Two qubits with antisymmetric exchange, and one mode with transverse coupling

With Pauli matrices X, Y, Z and an untruncated oscillator a, in units of a's quantum,
H = 0.5(Z₁ + Z₂) − 0.5(X₁Z₂ − Z₁X₂) + a†a + 0.8X₁(a + a†).
Bound the ground energy E from below, by sums of squares and by constraints on the ground state's moments.

Bounds are rounded outwards (lower ones down, upper ones up). Gaps and percentages come from the printed numbers, unless stated otherwise.

H is real. A Ritz state with up to 10 quanta gives E ≤ −1.83134918, which is S ≈ 0.417 below the uncoupled level at −1.414. Dropping the square A†A with A = 0.8X₁ + a leaves −0.64 + 0.5(Z₁ + Z₂) − 0.5(X₁Z₂ − Z₁X₂), so E ≥ −2.0543, a gap of 0.53 S.

Any other squares A†A may be dropped too, if what remains acts on the qubits alone. Letting A combine a, a† and qubit operators of the same symmetry gives −1.8538, closing 90% of that gap. Further terms in A, the best pair first, with the runners-up in brackets:
X₁a and X₁a†: −1.8378, 97% closed (in their place, the pair with Z₂a would reach about −1.8393 and that with X₁Z₂a −1.8393).
iY₁a and iY₁a†: −1.8330, 99% closed (in their place, the pair with Z₁a would reach about −1.8330 and that with iY₁X₂a −1.8330).
iY₁X₂a and iY₁X₂a†: −1.83217, 99.6% closed (in their place, the pair with Z₁X₂a would reach about −1.83217 and that with iZ₁Y₂a −1.83220).

Pruned and rounded, such a certificate is H = R + Σ Qᵢⱼvᵢ†vⱼ, with Q positive semidefinite and given by its lower triangle:
v = (1, X₁, Z₁, iY₁X₂, Z₁X₂, a, a†, X₁a, X₁a†),
Q = [0.77; 0.14, 0.158; 0.25, 0.081, 0.094; −0.084, −0.082, −0.046, 0.046; 0.168, −0.001, 0.046, −0.002, 0.046; −0.372, 0.021, −0.103, 0.002, −0.103, 0.372; 0.282, 0.091, 0.103, −0.052, 0.052, −0.117, 0.118; 0.405, −0.003, 0.104, 0.001, 0.106, −0.117, 0.117, 0.39; 0.283, 0.093, 0.104, −0.052, 0.052, −0.117, 0.117, 0.117, 0.12].
Expanding reproduces H's terms with oscillators, here up to adjoints:
X₁a: 0.405 + 0.283 + 0.021 + 0.091 = 0.8
a†a: 0.372 + 0.118 + 0.39 + 0.12 = 1
a: −0.372 + 0.282 − 0.003 + 0.093 = 0
iY₁a: 0.104 − 0.104 = 0
Z₁a: −0.103 + 0.103 = 0
iY₁X₂a: −0.002 − 0.052 + 0.106 − 0.052 = 0
Z₁X₂a: −0.001 + 0.052 − 0.103 + 0.052 = 0
a²: −0.117 + 0.117 = 0
X₁a²: −0.117 + 0.117 = 0
X₁a†a: −2·0.117 + 2·0.117 = 0
What remains is R = −1.352 − 0.51X₁ − 0.092X₂ + 0.5Z₂ + 0.092X₁X₂ − 0.5X₁Z₂, whose lowest eigenvalue gives E ≥ −1.862. This short version closes 86% of the first gap.

Allowing every A that is linear in the oscillator is the same as minimizing ⟨H⟩ over moments of degree 2 with all ⟨A†A⟩ ≥ 0, and gives −1.83209. An eigenstate also has ⟨[H, O]⟩ = 0, which that optimum violates. Of the most violated cases, these four gain most, with shares from unrounded bounds:
[H, X₂a²] = −1.6X₁X₂a − 2X₂a² + iY₂a² − iX₁Y₂a² has the mean −0.036. Imposed alone, it closes 18% of what is left.
[H, X₁X₂a] = −0.8X₂ + i(Y₁a − Y₂a) − X₁X₂a + i(X₁Y₂a + Y₁X₂a) has the mean 0.014. Imposed alone, it closes 12% of what is left.
[H, iX₁Y₂a²] = −1.6iY₂a − X₂a² + X₁X₂a² − Y₁Y₂a² − 2iX₁Y₂a² has the mean −0.028. Imposed alone, it closes 11% of what is left.
[H, iY₂a²] = −1.6iX₁Y₂a + X₂a² − 2iY₂a² − X₁X₂a² − Z₁Z₂a² has the mean 0.028. Imposed alone, it closes 11% of what is left.
A ground state has ⟨O†[H, O]⟩ ≥ 0 as well, since O cannot lower its energy. One case limits the fourth moment:
O = a²: ⟨1.6X₁a†²a + 2a†²a²⟩ ≤ 0.

In the table O runs over the products whose commutator fits the degree, and ⟨Oᵢ†[H, Oⱼ]⟩ is a positive matrix.
constraints | moments | lower bound | gap/S | time
degree 2: squares | 51 | −1.83209 | 0.0018 | 20 ms
and [H, O] | 51 | −1.83146 | 2.7e-4 | 20 ms
and O†[H, O] | 51 | −1.8313577* | 2.0e-5 | 60 ms
degree 4: squares alone | 125 | −1.83209 | 0.0018 | 70 ms
and O†[H, O] for O = a² | 125 | −1.831408 | 1.4e-4 | 50 ms
and [H, O] | 125 | −1.831364 | 3.6e-5 | 70 ms
and O†[H, O] | 125 | −1.83134921* | 7.2e-8 | 0.2 s
*Proved, but the solver was too inaccurate to tell whether these constraints give more.
Squares of degree 4 alone gain nothing, as their quartic terms cannot cancel. The solver's residuals are bounded with the ground state's ‖aᵏψ‖ ≤ 0.8ᵏ, which follows from taking those powers for O. Maximizing ⟨H⟩ under the last row's constraints gives E ≤ −1.8313491 with no trial state.

With ⟨H⟩ held below the Ritz bound, the sixth row encloses these moments of the equal mixture of ground states:
moment | first row's optimum (uncertified) | proved
⟨Z₁⟩ | −0.401 | [−0.4001, −0.4000]
⟨Z₂⟩ | −0.884 | [−0.8866, −0.8864]
⟨X₁Z₂⟩ | 0.884 | [0.8864, 0.8866]
⟨Z₁X₂⟩ | −0.401 | [−0.4001, −0.4000]
⟨X₁a⟩ | −0.624 | [−0.6228, −0.6226]
⟨a²⟩ | 0.499 | [0.4981, 0.4983]
⟨a†a⟩ | 0.452 | [0.4514, 0.4517]